Casimir bounds for Mn₈ as a pair of butterflies linked at the bodies

Sites 1, 3, 4, 6, 7, 8 are Mn³⁺ (s = 2); sites 2, 5 are Mn⁴⁺ (s = 3/2). H = Σ J Sᵢ·Sⱼ over 12 bonds (model values, cm⁻¹):
J = 60 on 1–5, 2–6
J = 40 on 1–2, 5–6
J = 10 on 1–3, 1–4, 6–7, 6–8
J = −10 on 2–3, 2–4, 5–7, 5–8
Bound E₀, the lowest of its 250,000 energies, by splitting H into solvable pieces.

Bounds are rounded outwards (lower ones down, upper ones up). Gaps, the slack and its shares come from the printed numbers.

If H is a sum of pieces, E₀ is at least the sum of their lowest eigenvalues. S(A) sums the spins on the sites A, so S(A)² = Σ s(s+1) + 2Σ Sᵢ·Sⱼ. Two such spins of sizes a and b, coupled to c (written a ⊗ b → c), have S(A)·S(B) = [c(c+1) − a(a+1) − b(b+1)]/2. Images are under the 8 symmetries generated by (7 8), (3 4) and (1 6)(2 5)(3 7)(4 8).

Minimizing each bond, E₀ ≥ −2×40×(3/2)×(2 + 1) − 4×10×2×(2 + 1) − 2×60×(3/2)×(2 + 1) − 4×10×(3/2)×2 = −1260. That would need S₁·S(2,3,4,5) = −2×4.5 − 2×6 = −21, below its minimum −16.

A star is a site with some of its neighbours. A linear program shares the couplings among stars:
  10 S₁·S(3,4,5) ≥ −10×2×(11/2 + 1) = −130; likewise S₆·S(2,7,8)
  40 S₂·S(1,6) ≥ −40×(3/2)×(4 + 1) = −300; likewise S₅·S(1,6)
  10 S₁·S₅ ≥ −10×(3/2)×(2 + 1) = −45; likewise S₂·S₆
  −10 S₂·S₃ ≥ −10×(3/2)×2 = −30; likewise S₂·S₄, S₅·S₇ and S₅·S₈
Pairs in several pieces get their full J: 40 + 2×10 = 60 on 1–5 (and pairs equivalent by symmetry). So E₀ ≥ −2×130 − 2×300 − 2×45 − 4×30 = −1070. Triangles such as S(1,2,3)² gain nothing. Bicliques such as S(1,2)·S(3,4) gain nothing.

Any state's mean energy bounds E₀ from above. A collinear state with 2, 3, 4, 5, 7, 8 down satisfies every bond and gives −2×180 − 2×120 − 4×40 − 4×30 = −880. In a coupled state Sᵢ acts as gᵢS(A) (projection theorem), with g = 1 at first. Joining A to B adds the energy K times the product S(A)·S(B), where K = Σ J gᵢgⱼ over the bonds between them:
  Align S(2,3,4,5) to 7: g = 3/14 for s = 3/2 and 2/7 for s = 2, inner bonds −2×10×3 = −60.
  Align S(7,8) to 4: g = 1/2.
  S₁ with S(2,3,4,5), 2 ⊗ 7 → 5: product (30 − 6 − 56)/2 = −16, K = 40×(3/14) + 2×10×(2/7) + 60×(3/14) = 190/7, energy −3040/7; g scales by (6 − 16)/30 = −1/3 and 4/3.
  S(1…5) with S(7,8), 5 ⊗ 4 → 9: product (90 − 30 − 20)/2 = 20, K = −2×10×(2/7)×(1/2) = −20/7, energy −400/7; g scales by (30 + 20)/90 = 5/9 and 4/9.
  S(1…5,7,8) with S₆, 9 ⊗ 2 → 7: product (56 − 90 − 6)/2 = −20, K = 60×(10/63) + 40×(10/63) + 2×10×(2/9) = 1280/63, energy −25600/63.
So E₀ ≤ −60 − 3040/7 − 400/7 − 25600/63 = −8620/9, with S = 7.

method | certified E₀ | relative gap to −998.68
12 bonds | ≥ −1260.00 | 26%
+ 48 stars | ≥ −1070.00 | 7.1%
+ 4 triangles | ≥ −1070.00 | 7.1%
+ 3 bicliques | ≥ −1070.00 | 7.1%
+ mixtures of S(A)², S(B)², S(A)·S(B) (<0.1 s) | ≥ −1070.00 | 7.1%
SDP, ⟨O†O⟩ ≥ 0 for O linear in the spins (10 moments, <0.1 s) | ≥ −1378.42 | 38%
SDP, O quadratic (109 moments, <0.1 s) | ≥ −1000.41 | 0.17%
collinear | ≤ −880.00 | 12%
coupled | ≤ −957.77 | 4.1%
matrix-product state (24 multiplets kept, S = 7, 0.7 s) | ≤ −998.68 | 0

Uncertified ⟨Sᵢ·Sⱼ⟩, averaged over images, in the matrix-product state (coupled state in brackets): −3.42 (−3.30) on 1–2, −4.09 (−4.51) on 1–3, −3.76 (−3.30) on 1–5, 2.74 (2.93) on 2–3. The last split's slack, −998.68 + 1070 = 71.32, divides among its pieces by how far their means in that state (from unrounded correlations) exceed their minima:
piece | mean | minimum | share with images
40 S₂·S(1,6) | −287.5 | −300 | 35%
10 S₁·S(3,4,5) | −119.4 | −130 | 30%
10 S₁·S₅ | −37.6 | −45 | 21%
−10 S₂·S₃ | −27.4 | −30 | 15%
Rounding makes the shares total 101%.